Spin-polarized electrons in the n = 1 Landau level at ν = 2/3 with finite-thickness Coulomb repulsion: bounds in the thermodynamic limit

Spin-polarized electrons are restricted to the n = 1 Landau level of the infinite plane, at filling ν = 2/3. In units of the magnetic length ℓ and e²/ℓ, the potential's Fourier transform is 2πf(q)/q with f = (8 + 18 q + 12 q²)/[8(1 + 2 q)³], the level's form factor is F(q) exp(−q²/4) with F = 1 − (1/2) q², and a uniform background cancels the q = 0 term. Bound e, the least energy per particle of a translation-invariant state.

Bounds are rounded outwards (lower ones down, upper ones up). Gaps come from the printed numbers.

A full level has the exchange energy −X, with X = ½∫ f F² exp(−q²/2) dq ≈ 0.160212 (rounded up), and uniform Hartree–Fock has e₀ = −νX ≈ −0.10681. Fourier components b_G of the local filling add Σ b_G² U(G)/(2ν), where U is the direct minus the exchange potential. These periodic states (the crystals are triangular), averaged over translations, bound e from above. Each shows its first shells with |b_G| > 0.002, with U at the unrounded G, and r collects the other shells and the rounding.
Stripes of wave number 1.1, G ≈ 1.10, 2.20, 4.40: e₀ + (3/4)·[2·0.276²·(−0.273) + 2·0.138²·(−0.250) + 2·0.069²·(−0.181) + r] ≤ −0.147, with r ≈ −0.002.
Hole crystal, G ≈ 1.56, 2.69, 3.11: e₀ + (3/4)·[6·0.182²·(−0.270) + 6·0.055²·(−0.237) + 6·0.029²·(−0.225) + r] ≤ −0.15124, with r ≈ −0.000145.
Two-hole bubbles, G ≈ 1.10, 1.90, 2.20: e₀ + (3/4)·[6·0.172²·(−0.273) + 6·0.013²·(−0.258) + 6·0.021²·(−0.250) + r] ≤ −0.15067, with r ≈ −0.0091.
Three-hole bubbles, G ≈ 0.90, 1.56, 1.80: e₀ + (3/4)·[6·0.170²·(−0.243) + 6·0.006²·(−0.270) + 6·0.027²·(−0.262) + r] ≤ −0.146, with r ≈ −0.01.

The pair projector on relative angular momentum m has the Fourier transform 4π L_m(q²) exp(−q²/2), with Laguerre's L_m. A positive-definite interaction costs at least its Hartree energy less its self-energy, which for that projector is ν − (−1)^m per particle. Pairs with even m don't occur, so their energies can be changed freely, and the others can be lowered. So add any pair energies w_m with w_m ≤ 0 for odd m and P(q) = f F² + 2q Σ w_m L_m(q²) ≥ 0 for q ≥ 0. As hole pairs can't be negative, the number of pairs per particle at each odd m is also at least 2(2ν − 1)/ν = 1. Then e ≥ −X − (1/3) Σ_even w_m + (2/3) Σ_odd w_m.
With w₀, …, w₄ = −0.007, 0, −0.007, −0.002, 0, Σ w_m L_m(x) = −0.016 + 0.02 x − 0.013 x²/2! + 0.002 x³/3!, at x = q². An exact root count shows P ≥ 0, with local minima of 0.0015 at q ≈ 1.47 and 0.014 at q ≈ 2.69. So e ≥ −0.160212 + (−1/3)·(−0.014) + (2/3)·(−0.002) ≥ −0.15688.

The table gives the best such bound, with w_m to six places, as more m are used, so its rows are separate certificates that can beat the more coarsely rounded working above. It also describes the dual optimum (uncertified): the rings where P = 0, which carry all its structure factor, and its pairs per particle in each channel, which would be 4/3 without correlations.
m ≤ | e ≥ | gap | first rings, q | pairs, m = 1, 3, … | time
0 | −0.16022 | 20% | – | – | 40 ms
2 | −0.16022 | 20% | – | – | 0.1 s
4 | −0.15658 | 12% | 1.46, 2.93 | 1.09, 1.00 | 0.2 s
6 | −0.15642 | 12% | 1.51, 2.82, 3.71 | 1.05, 1.00, 2.03 | 0.2 s
8 | −0.15642 | 12% | 1.51, 2.82, 3.71 | 1.04, 1.00, 2.03, 2.02 | 0.3 s
12 | −0.15641 | 12% | 1.52, 2.74, 3.39 | 1.04, 1.00, 2.13, 1.56 | 0.3 s
20 | −0.15640 | 12% | 1.51, 2.54, 3.07 | 1.04, 1.00, 2.17, 1.46 | 0.4 s
32 | −0.15640 | 12% | 1.51, 2.53, 3.06 | 1.04, 1.00, 2.17, 1.45 | 1 s
So −0.15640 ≤ e ≤ −0.15124, with the lower bound from the row m ≤ 20, whose own certificate isn't printed. Gaps are shares of e₀ − (−0.15124) = 0.04443, and include the trial state's error.

Other fillings, with m ≤ 20:
ν | e ≥ | e ≤ | best state tried
1/6 | −0.14344 | −0.13747 | electron crystal
1/4 | −0.15034 | −0.14140 | electron crystal
1/3 | −0.15257 | −0.14227 | electron crystal
2/5 | −0.15380 | −0.14378 | two-electron bubbles
1/2 | −0.15538 | −0.14574 | two-electron bubbles